Ising model on the rectangular lattice, with J₁, J₂, J₃, J₄, J₆ and J₇′

The infinite rectangular lattice consists of the integer points (x, y), with metric R² = x² + 2y². Each site has a spin σ = ±1, and H = Σ J σᵢσⱼ, counting each pair once, with couplings labelled by symmetry class.

class | R² | example | pairs per site
1 | 1 | (0,0) to (1,0) | 1
2 | 2 | (0,0) to (0,1) | 1
3 | 3 | (0,0) to (1,1) | 2
4 | 4 | (0,0) to (2,0) | 1
6 | 8 | (0,0) to (0,2) | 1
7′ | 9 | (0,0) to (3,0) | 1

Bound the ground-state energy per site, E₀, for (J₁, J₂, J₃, J₄, J₆, J₇′) = (−3, −1, −1, 1, 1, 1), (−3, 1, −2, −1, 3, 3), (3, 1, 1, 1, 1, −1), (−5, 2, −1, 1, −1, 1), (10, 8, 3, 10, −7, 3), (5, 3, 2, 1, −1, −1), (4, 3, 4, 3, 1, −2) and (−10, 7, −6, 3, 2, 4).

With spatial averages C = ⟨σᵢσⱼ⟩, the energy per site is E = J₁C₁ + J₂C₂ + 2J₃C₃ + J₄C₄ + J₆C₆ + J₇′C₇′. An inequality that holds in every state of a small cluster can be averaged over all the cluster's symmetry images. That makes it a linear constraint on these moments in any configuration, periodic or not. Below, a, b, c, … are the values on a cluster's sites, in order, and brackets give the classes of their pairs. Each step adds a constraint that the last optimum violates, and minimizes E again. The steps were picked from a wider search, with the final certificate known.

For (−3, −1, −1, 1, 1, 1), E = −3C₁ − C₂ − 2C₃ + C₄ + C₆ + C₇′. Term by term, E ≥ −9 at the moments (C₁, C₂, C₃, C₄, C₆, C₇′) = (1, 1, 1, −1, −1, −1).
On the straight row a (0,0), b (1,0), c (2,0) [ab, bc in class 1; ac in 4], ⟨(a−b+c)²⟩ = 3 − 4C₁ + 2C₄ ≥ 1, as the sum is odd, so L₁ = 1 − 2C₁ + C₄ ≥ 0. It was −2 at the last optimum; now linear programming gives E ≥ −7 at (1, 1, 1, 1, −1, −1).
On the triangle a (0,0), b (1,1), c (0,2) [ab, bc in 3; ac in 6], (a−b+c)² ≥ 1 gives L₂ = 1 − 2C₃ + C₆ ≥ 0. It was −2; now E ≥ −5 at (1, 1, 1, 1, 1, −1).
On (0,0), (1,0), (3,0) [ab in 1; bc in 4; ac in 7′], (a−b+c)² ≥ 1 gives L₃ = 1 − C₁ − C₄ + C₇′ ≥ 0. It was −2; now E ≥ −13/3 at (1/3, 1, 1, −1/3, 1, −1).
On (0,0), (2,0), (1,1) [ac, bc in 3; ab in 4], (a+b−c)² ≥ 1 gives L₄ = 1 − 2C₃ + C₄ ≥ 0. It was −4/3, but (1/3, 1, 1/3, −1/3, −1/3, −1) still reaches −13/3.
On (0,0), (0,1), (0,2) [ab, bc in 2; ac in 6], (a−b+c)² ≥ 1 gives L₅ = 1 − 2C₂ + C₆ ≥ 0. It was −4/3; now E ≥ −11/3 at (1/3, 1/3, 1/3, −1/3, −1/3, −1).
The certificate is E + 11/3 = (7/6)L₁ + (1/2)L₂ + (2/3)L₃ + (1/2)L₄ + (1/2)L₅ + (1/3)(1 + C₇′), in which no term is negative. From above, a search of periodic cells suggests σ = −1 only where x − y ≡ 0, 1, 2 mod 6 (6-site cell). Per cell 2 of 6, 2 of 6, 4 of 12, 4 of 6, 4 of 6 and 6 of 6 pairs are antiparallel, which matches the optimum, so E₀ = −11/3.
Relative to the ordering energy (a uniformly random configuration’s energy minus this one’s), 11/3, the gap went 145%, 91%, 36%, 18%, 18%, 0, and dropping one constraint reopens it to 64% (L₁), 9.1% (L₂), 36% (L₃), 18% (L₄) or 18% (L₅). For general couplings the multipliers are (J₂ + 2J₃ + 2J₄ + 2J₆ − 2J₁)/6 on L₁, (J₂ + 2J₆)/2 on L₂, (−J₁ − J₂ − 2J₃ − 2J₄ − 2J₆)/3 on L₃, (−J₂ − 2J₃ − 2J₆)/2 on L₄, −J₂/2 on L₅ and (J₁ + J₂ + 2J₃ + 2J₄ + 2J₆ + 3J₇′)/3 on (1 + C₇′). Varying J₃ alone, the proof holds for −3/2 ≤ J₃ ≤ −1/2. Below −3/2 the structure is beaten by σ = +1 everywhere, with moments (1, 1, 1, 1, 1, 1). Above −1/2 it is beaten by σ = −1 only where 2x + 3y ≡ 0, 1, 2, 3, 4, 5 mod 12 (12-site cell), with moments (1/3, 0, 0, −1/3, −1, −1).

For (−3, 1, −2, −1, 3, 3), E = −3C₁ + C₂ − 4C₃ − C₄ + 3C₆ + 3C₇′. With L₁ to L₅, E ≥ −23/3 at (1/3, −1, 0, −1/3, −1, −1).
On the sites of L₅, (a+b+c)² ≥ 1 gives L₆ = 1 + 2C₂ + C₆ ≥ 0. It was −2; now E ≥ −20/3 at (1/3, 0, 0, −1/3, −1, −1).
The certificate is E + 20/3 = (2/3)L₁ + 2L₂ + (5/3)L₃ + (1/2)L₆ + (1/2)(1 + C₆) + (4/3)(1 + C₇′). Take σ = −1 only where 2x + 3y ≡ 0, 1, 2, 3, 4, 5 mod 12 (12-site cell). Per cell 4 of 12, 6 of 12, 12 of 24, 8 of 12, 12 of 12 and 12 of 12 pairs are antiparallel, which matches the optimum, so E₀ = −20/3.
Relative to the ordering energy, 20/3, the gap went 15%, 0, and dropping one constraint reopens it to 20% (L₁), 20% (L₂), 50% (L₃) or 15% (L₆). As C₁ = 1/3 − (1/3)L₁ − (1/3)L₃ + (1/3)(1 + C₇′), any configuration within ε of E₀ has 1/3 − (1/2)ε ≤ C₁ ≤ 1/3 + (1/4)ε.

For (3, 1, 1, 1, 1, −1), E = 3C₁ + C₂ + 2C₃ + C₄ + C₆ − C₇′. With L₁ to L₆, E ≥ −8 at (−1, 0, −1, −1, −1, 1).
On the sites of L₁, (a+b+c)² ≥ 1 gives L₇ = 1 + 2C₁ + C₄ ≥ 0. It was −2; now E ≥ −6 at (−1, 0, −1, 1, −1, 1).
On the sites of L₂, (a+b+c)² ≥ 1 gives L₈ = 1 + 2C₃ + C₆ ≥ 0. It was −2; now E ≥ −5 at (−1, −1, −1, 1, 1, 1).
On the sites of L₃, (a+b−c)² ≥ 1 gives L₉ = 1 + C₁ − C₄ − C₇′ ≥ 0. It was −2; now E ≥ −13/3 at (−1/3, −1, −1, −1/3, 1, 1).
On the sites of L₄, (a+b+c)² ≥ 1 gives L₁₀ = 1 + 2C₃ + C₄ ≥ 0. It was −4/3; now E ≥ −11/3 at (−1/3, −1/3, −1/3, −1/3, −1/3, 1).
On a (0,−1), b (−1,0), c (0,0), d (1,0), e (0,1) [bc, cd in 1; ac, ce in 2; ab, ad, be, de in 3; bd in 4; ae in 6], ⟨(a+b+c+d+e)²⟩ = 5 + 4C₁ + 4C₂ + 8C₃ + 2C₄ + 2C₆ ≥ 1, so L₁₁ = 2 + 2C₁ + 2C₂ + 4C₃ + C₄ + C₆ ≥ 0. It was −4/3; now E ≥ −10/3 at (−1/3, 0, 0, −1/3, −1, 1).
The certificate is E + 10/3 = (1/4)L₂ + (1/8)L₅ + (17/24)L₇ + (1/3)L₉ + (5/8)L₁₁ + (2/3)(1 − C₇′). Take σ = −1 only where 4x + 3y ≡ 0, 1, 2, 3, 4, 5 mod 12 (12-site cell). Per cell 8 of 12, 6 of 12, 12 of 24, 8 of 12, 12 of 12 and 0 of 12 pairs are antiparallel, which matches the optimum, so E₀ = −10/3.
Relative to the ordering energy, 10/3, the gap went 140%, 80%, 50%, 30%, 10%, 0, and dropping one constraint reopens it to 35% (L₇), 20% (L₉) or 10% (L₁₁). Dropping just L₂ or L₅ costs nothing. The simpler choice of σ = −1 only where 2x − y ≡ 0, 1, 2 mod 6 (6-site cell) has moments (−1/3, 1/3, −1/3, −1/3, −1/3, 1), so the certificate's nonzero term is L₂ = 4/3, and it lies (1/4)·(4/3) = 1/3 above the lower bound.

For (−5, 2, −1, 1, −1, 1), E = −5C₁ + 2C₂ − 2C₃ + C₄ − C₆ + C₇′. With L₁ to L₁₁, E ≥ −8 at (1, −1, 1, 1, 1, 1).
On (0,0), (1,0), (0,1) [ab in 1; ac in 2; bc in 3], (a−b+c)² ≥ 1 gives L₁₂ = 1 − C₁ + C₂ − C₃ ≥ 0. It was −2; now E ≥ −16/3 at (1/3, −1, −1/3, −1/3, 1, −1).
The certificate is E + 16/3 = (4/3)L₁ + (1/3)L₃ + 2L₁₂ + (1 − C₆) + (2/3)(1 + C₇′). Take σ = −1 only where x + 3y ≡ 0, 1, 2 mod 6 (6-site cell). Per cell 2 of 6, 6 of 6, 8 of 12, 4 of 6, 0 of 6 and 6 of 6 pairs are antiparallel, which matches the optimum, so E₀ = −16/3.
Relative to the ordering energy, 16/3, the gap went 50%, 0, and dropping one constraint reopens it to 50% (L₁), 13% (L₃) or 50% (L₁₂). For general couplings the multipliers are (2J₃ + J₄ − J₁)/3 on L₁, (2J₃ − J₁ − 2J₄)/3 on L₃, −2J₃ on L₁₂, J₂ + 2J₃ on (1 + C₂), −J₆ on (1 − C₆) and (J₁ − 2J₃ + 2J₄ + 3J₇′)/3 on (1 + C₇′). Varying J₆ alone, the proof holds for J₆ ≤ 0.

For (10, 8, 3, 10, −7, 3), E = 10C₁ + 8C₂ + 6C₃ + 10C₄ − 7C₆ + 3C₇′. With L₁ to L₁₂, E ≥ −28 at (0, −1, 0, −1, 1, −1).
On the sites of L₃, (a+b+c)² ≥ 1 gives L₁₃ = 1 + C₁ + C₄ + C₇′ ≥ 0. It was −1; now E ≥ −25 at (0, −1, 0, −1, 1, 0).
The certificate is E + 25 = (7/2)L₇ + 3L₁₀ + 3L₁₃ + 8(1 + C₂) + (1/2)(1 + C₄) + 7(1 − C₆). Take σ = −1 only where x + 2y ≡ 0, 1 mod 4 (4-site cell). Per cell 2 of 4, 4 of 4, 4 of 8, 4 of 4, 0 of 4 and 2 of 4 pairs are antiparallel, which matches the optimum, so E₀ = −25.
Relative to the ordering energy, 25, the gap went 12%, 0, and dropping one constraint reopens it to 1.3% (L₇) or 12% (L₁₃). Dropping just L₁₀ costs nothing. The simpler choice of σ = −1 only where x + y ≡ 0 mod 2 (2-site cell) has moments (−1, −1, 1, 1, 1, −1), so the certificate's nonzero terms are L₁₀ = 4 and 1 + C₄ = 2, and it lies 3·4 + (1/2)·2 = 13 above the lower bound.

For (5, 3, 2, 1, −1, −1), E = 5C₁ + 3C₂ + 4C₃ + C₄ − C₆ − C₇′. With L₁ to L₁₃, E ≥ −7 at (−1, −1, 0, 1, 1, −1).
On the sites of L₁₂, (a+b+c)² ≥ 1 gives L₁₄ = 1 + C₁ + C₂ + C₃ ≥ 0. It was −1; now E ≥ −19/3 at (−1/3, −1/3, −1/3, −1/3, 1, 1).
On a (−1,0), b (0,0), c (1,0), d (2,0), e (0,1), f (1,1) [ab, bc, cd, ef in 1; be, cf in 2; ae, bf, ce, df in 3; ac, bd in 4; af, de in a further class 5, with R² = 6; ad in 7′], ⟨(b+c+2d+e+2f−a)²⟩ = 12 + 8C₁ + 6C₂ + 12C₃ + 2C₄ − 4C₇′, so L₁₅ = 6 + 4C₁ + 3C₂ + 6C₃ + C₄ − 2C₇′ ≥ 0. It was −2/3; now E ≥ −55/9 at (−1/3, −5/9, −1/9, −1/3, 1, 1).
On (0,0), (3,0), (1,1) [ac in 3; bc in 5; ab in 7′], (a−b+c)² ≥ 1 gives 1 + C₃ − C₇′ − C₅ ≥ 0. On a (0,0), b (1,0), c (2,0), d (0,1), e (1,1) [ab, bc, de in 1; ad, be in 2; ae, bd, ce in 3; ac in 4; cd in 5], ⟨(a+b+c+d+e)²⟩ = 5 + 6C₁ + 4C₂ + 6C₃ + 2C₄ + 2C₅ ≥ 1, so 2 + 3C₁ + 2C₂ + 3C₃ + C₄ + C₅ ≥ 0. Adding these two cancels C₅ and leaves L₁₆ = 3 + 3C₁ + 2C₂ + 4C₃ + C₄ − C₇′ ≥ 0. It was −8/9; now E ≥ −17/3 at (−1/3, −1, 1/3, −1/3, 1, 1).
The certificate is E + 17/3 = (2/3)L₇ + (1/6)L₉ + 2L₁₄ + (1/2)L₁₆ + (1 − C₆) + (1/3)(1 − C₇′). Take σ = −1 only where 2x + 3y ≡ 0, 1, 2 mod 6 (6-site cell). Per cell 4 of 6, 6 of 6, 4 of 12, 4 of 6, 0 of 6 and 0 of 6 pairs are antiparallel, which matches the optimum, so E₀ = −17/3.
Relative to the ordering energy, 17/3, the gap went 24%, 12%, 7.8%, 0, and dropping one constraint reopens it to 12% (L₇), 5.9% (L₉), 24% (L₁₄) or 7.8% (L₁₆). As C₁ = −1/3 + (1/3)L₇ + (1/3)L₉ − (1/3)(1 − C₇′), any configuration within ε of E₀ has −1/3 − ε ≤ C₁ ≤ −1/3 + 2ε.

For (4, 3, 4, 3, 1, −2), E = 4C₁ + 3C₂ + 8C₃ + 3C₄ + C₆ − 2C₇′. With L₁ to L₁₆, E ≥ −13/2 at (0, −1/2, 0, −1, 0, 1).
On the sites of L₃, (b+c−a)² ≥ 1 gives L₁₇ = 1 − C₁ + C₄ − C₇′ ≥ 0. It was −1; now E ≥ −19/3 at (−1/3, 1/3, −1/3, −1/3, −1/3, 1).
The certificate is E + 19/3 = (1/3)L₇ + L₁₀ + L₁₁ + (1/2)L₁₆ + (1/6)L₁₇ + (4/3)(1 − C₇′). Take σ = −1 only where 2x − y ≡ 0, 1, 2 mod 6 (6-site cell). Per cell 4 of 6, 2 of 6, 8 of 12, 4 of 6, 4 of 6 and 0 of 6 pairs are antiparallel, which matches the optimum, so E₀ = −19/3.
Relative to the ordering energy, 19/3, the gap went 2.6%, 0, and dropping one constraint reopens it to 11% (L₁₀), 4.2% (L₁₁), 7.0% (L₁₆) or 2.6% (L₁₇). Dropping just L₇ costs nothing. For general couplings the multipliers are (J₁ − J₂ − J₃ + J₄ + J₆)/3 on L₇, J₃ − J₂ on L₁₀, J₆ on L₁₁, (J₂ − 2J₆)/2 on L₁₆, (5J₂ + 4J₄ − 2J₁ − 4J₃ − 2J₆)/6 on L₁₇ and (J₁ − 4J₂ + 2J₃ − 2J₄ + 4J₆ − 3J₇′)/3 on (1 − C₇′). Varying J₂ alone, the proof holds for 14/5 ≤ J₂ ≤ 4. Above 4 the structure is beaten by σ = −1 only where y ≡ 0 mod 2 (2-site cell), with moments (1, −1, −1, 1, 1, 1).

For (−10, 7, −6, 3, 2, 4), E = −10C₁ + 7C₂ − 12C₃ + 3C₄ + 2C₆ + 4C₇′. With L₁ to L₁₇, E ≥ −46/3 at (1/3, −1/3, 1/3, −1/3, −1/3, −1).
On the sites of L₁₁, ⟨(a−b+c−d+e)²⟩ = 5 − 4C₁ + 4C₂ − 8C₃ + 2C₄ + 2C₆ ≥ 1, so L₁₈ = 2 − 2C₁ + 2C₂ − 4C₃ + C₄ + C₆ ≥ 0. It was −4/3; now E ≥ −38/3 at (1/3, −1/3, 1/3, −1/3, 1, −1).
On the sites of L₁₅, ⟨(a+b−c+2d+e−2f)²⟩ = 12 − 8C₁ + 6C₂ − 12C₃ + 2C₄ + 4C₇′, so L₁₉ = 6 − 4C₁ + 3C₂ − 6C₃ + C₄ + 2C₇′ ≥ 0. It was −2/3; now E ≥ −112/9 at (1/3, −5/9, 1/9, −1/3, 5/9, −1).
On (0,0), (3,0), (1,1) [ac in 3; bc in 5; ab in 7′], (a+b−c)² ≥ 1 gives 1 − C₃ + C₇′ − C₅ ≥ 0. On a (0,0), b (1,0), c (2,0), d (0,1), e (1,1) [ab, bc, de in 1; ad, be in 2; ae, bd, ce in 3; ac in 4; cd in 5], ⟨(a−b+c+d−e)²⟩ = 5 − 6C₁ + 4C₂ − 6C₃ + 2C₄ + 2C₅ ≥ 1, so 2 − 3C₁ + 2C₂ − 3C₃ + C₄ + C₅ ≥ 0. Adding these two cancels C₅ and leaves L₂₀ = 3 − 3C₁ + 2C₂ − 4C₃ + C₄ + C₇′ ≥ 0. It was −8/9; now E ≥ −34/3 at (1/3, −1/3, 0, −1/3, −1/3, −1).
The certificate is E + 34/3 = (5/6)L₁ + (5/6)L₃ + (1/2)L₆ + (3/2)L₁₈ + (3/2)L₂₀ + (5/3)(1 + C₇′). Take σ = −1 only at (0,0), (1,0), (2,1), (3,1), (1,2), (0,3), with periods (2,2), (4,−2) (12-site cell). Per cell 4 of 12, 8 of 12, 12 of 24, 8 of 12, 8 of 12 and 12 of 12 pairs are antiparallel, which matches the optimum, so E₀ = −34/3.
Relative to the ordering energy, 34/3, the gap went 35%, 12%, 9.8%, 0, and dropping one constraint reopens it to 5.9% (L₁), 15% (L₃), 2.9% (L₆), 5.9% (L₁₈) or 9.8% (L₂₀). The simpler choice of σ = −1 only where x − y ≡ 0, 1, 2 mod 6 (6-site cell) has moments (1/3, 1/3, 1/3, −1/3, −1/3, −1), so the certificate's nonzero term is L₆ = 4/3, and it lies (1/2)·(4/3) = 2/3 above the lower bound.

The searches whose results were kept took 0.6 s.